Energy bounds for the spin-½ Heisenberg chain with Thue–Morse bonds

An infinite chain has spins Sₙ of length ½ (ħ = 1). A bond of type A adds −Sₙ·Sₙ₊₁ to H, and one of type B adds Sₙ·Sₙ₊₁. The letters are those of the infinite word that A → AB, B → BA generates. Bound the ground-state energy per site, e.

Bounds are rounded outwards (lower ones down, upper ones up). Gaps come from the printed bounds.

The word begins ABBABAABBAABABBABAABABBA. The letter counts transform by [[1, 1], [1, 1]], with leading eigenvalue 2, so A and B have frequencies 1/2 and 1/2. Counting longer words in the substituted ones gives theirs likewise. Share each term equally among the windows of three spins that hold it. H is the sum of the windows' operators, so e is at least the mean of their lowest levels.

bonds | frequency | operator | lowest level
AA | 1/6 | −0.5 S₁·S₂ − 0.5 S₂·S₃ | −0.25
AB | 1/3 | −0.5 S₁·S₂ + 0.5 S₂·S₃ | −√3/4 ≈ −0.4330
BA | 1/3 | 0.5 S₁·S₂ − 0.5 S₂·S₃ | −√3/4 ≈ −0.4330
BB | 1/6 | 0.5 S₁·S₂ + 0.5 S₂·S₃ | −0.5

So e ≥ −0.4137.

On four spins equal shares give −0.4033. Shares may depend on the word, if they still add up along the chain. These optimized and rounded ones do better:

bonds | frequency | operator | lowest level
AAB | 1/6 | −0.25 S₁·S₂ − 0.25 S₂·S₃ | −0.125
ABA | 1/6 | −0.5 S₁·S₂ + S₂·S₃ − 0.5 S₃·S₄ | −√3/2 ≈ −0.8660
ABB | 1/6 | −0.5 S₁·S₂ + 0.5 S₂·S₃ + 0.5 S₃·S₄ | −0.6008
BAA | 1/6 | −0.25 S₂·S₃ − 0.25 S₃·S₄ | −0.125
BAB | 1/6 | 0 | 0
BBA | 1/6 | 0.5 S₁·S₂ + 0.5 S₂·S₃ − 0.5 S₃·S₄ | −0.6008

So e ≥ −0.3863.

On five spins equal shares give −0.3916. These optimized and rounded ones do better:

bonds | frequency | operator | lowest level
AABA | 1/12 | −0.1 S₁·S₂ − 0.65 S₂·S₃ + 0.5 S₃·S₄ − 0.25 S₄·S₅ | −0.5301
AABB | 1/12 | −0.1 S₁·S₂ − 0.6 S₂·S₃ + 0.35 S₃·S₄ + 0.25 S₄·S₅ | −0.4484
ABAA | 1/12 | −0.25 S₁·S₂ + 0.5 S₂·S₃ − 0.65 S₃·S₄ − 0.1 S₄·S₅ | −0.5301
ABAB | 1/12 | −0.25 S₁·S₂ + 0.45 S₂·S₃ − 0.25 S₃·S₄ + 0.05 S₄·S₅ | −0.4175
ABBA | 1/6 | −0.3 S₁·S₂ + 0.4 S₂·S₃ + 0.4 S₃·S₄ − 0.3 S₄·S₅ | −(2 + √69)/20 ≈ −0.5153
BAAB | 1/6 | 0 | 0
BABA | 1/12 | 0.05 S₁·S₂ − 0.25 S₂·S₃ + 0.45 S₃·S₄ − 0.25 S₄·S₅ | −0.4175
BABB | 1/12 | 0.05 S₁·S₂ − 0.2 S₂·S₃ + 0.3 S₃·S₄ + 0.25 S₄·S₅ | −0.3408
BBAA | 1/12 | 0.25 S₁·S₂ + 0.35 S₂·S₃ − 0.6 S₃·S₄ − 0.1 S₄·S₅ | −0.4484
BBAB | 1/12 | 0.25 S₁·S₂ + 0.3 S₂·S₃ − 0.2 S₃·S₄ + 0.05 S₄·S₅ | −0.3408

So e ≥ −0.3754.

From above, cut the chain into blocks in symmetrized ground states, so that cut bonds average to zero. For example, open blocks have ground energies −0.250 for A, −0.750 for B, −1.105 for AAB, −1.073 for ABA, −1.202 for ABB and −1.573 for BAB. Optimized cuts give e ≤ −0.270 for blocks of up to 2 spins, −0.319 for 4, −0.337 for 6, −0.345 for 8, −0.349 for 10, −0.353 for 12 and −0.354 for 14. With up to six, the main blocks are ABABB (44% of the spins), BAABB (31%) and ABBAB (12%). After 10 substitutions A and B become blocks of 1024 and 1024 spins that tile the chain with the frequencies of A and B. On them, matrix-product states of bond dimension 16 have energies of at most −372.69 and −372.59, so the mean energy over the mean length gives e ≤ −0.3639.

In the optimized lower bounds below, each window may pass to the next any operator on their common spins, which can beat the shares printed above. A gap is the distance to −0.3639, as a fraction of |e| ≈ 0.3639.

spins | words | equal shares | gap | optimized | gap | time
3 | 4 | −0.4137 | 14% | −0.4137 | 14% | 0.1 s
4 | 6 | −0.4033 | 11% | −0.381 | 4.7% | 0.2 s
5 | 10 | −0.3916 | 7.6% | −0.3725 | 2.4% | 0.7 s
6 | 12 | −0.388 | 6.6% | −0.3695 | 1.5% | 1 s
7 | 16 | −0.384 | 5.5% | −0.3680 | 1.1% | 2 s
8 | 20 | −0.382 | 5.0% | −0.3677 | 1.0% | 15 s

Hence −0.3677 ≤ e ≤ −0.3639. The lower bound comes from the optimized windows of eight spins in this table, by a separate certificate that is not printed.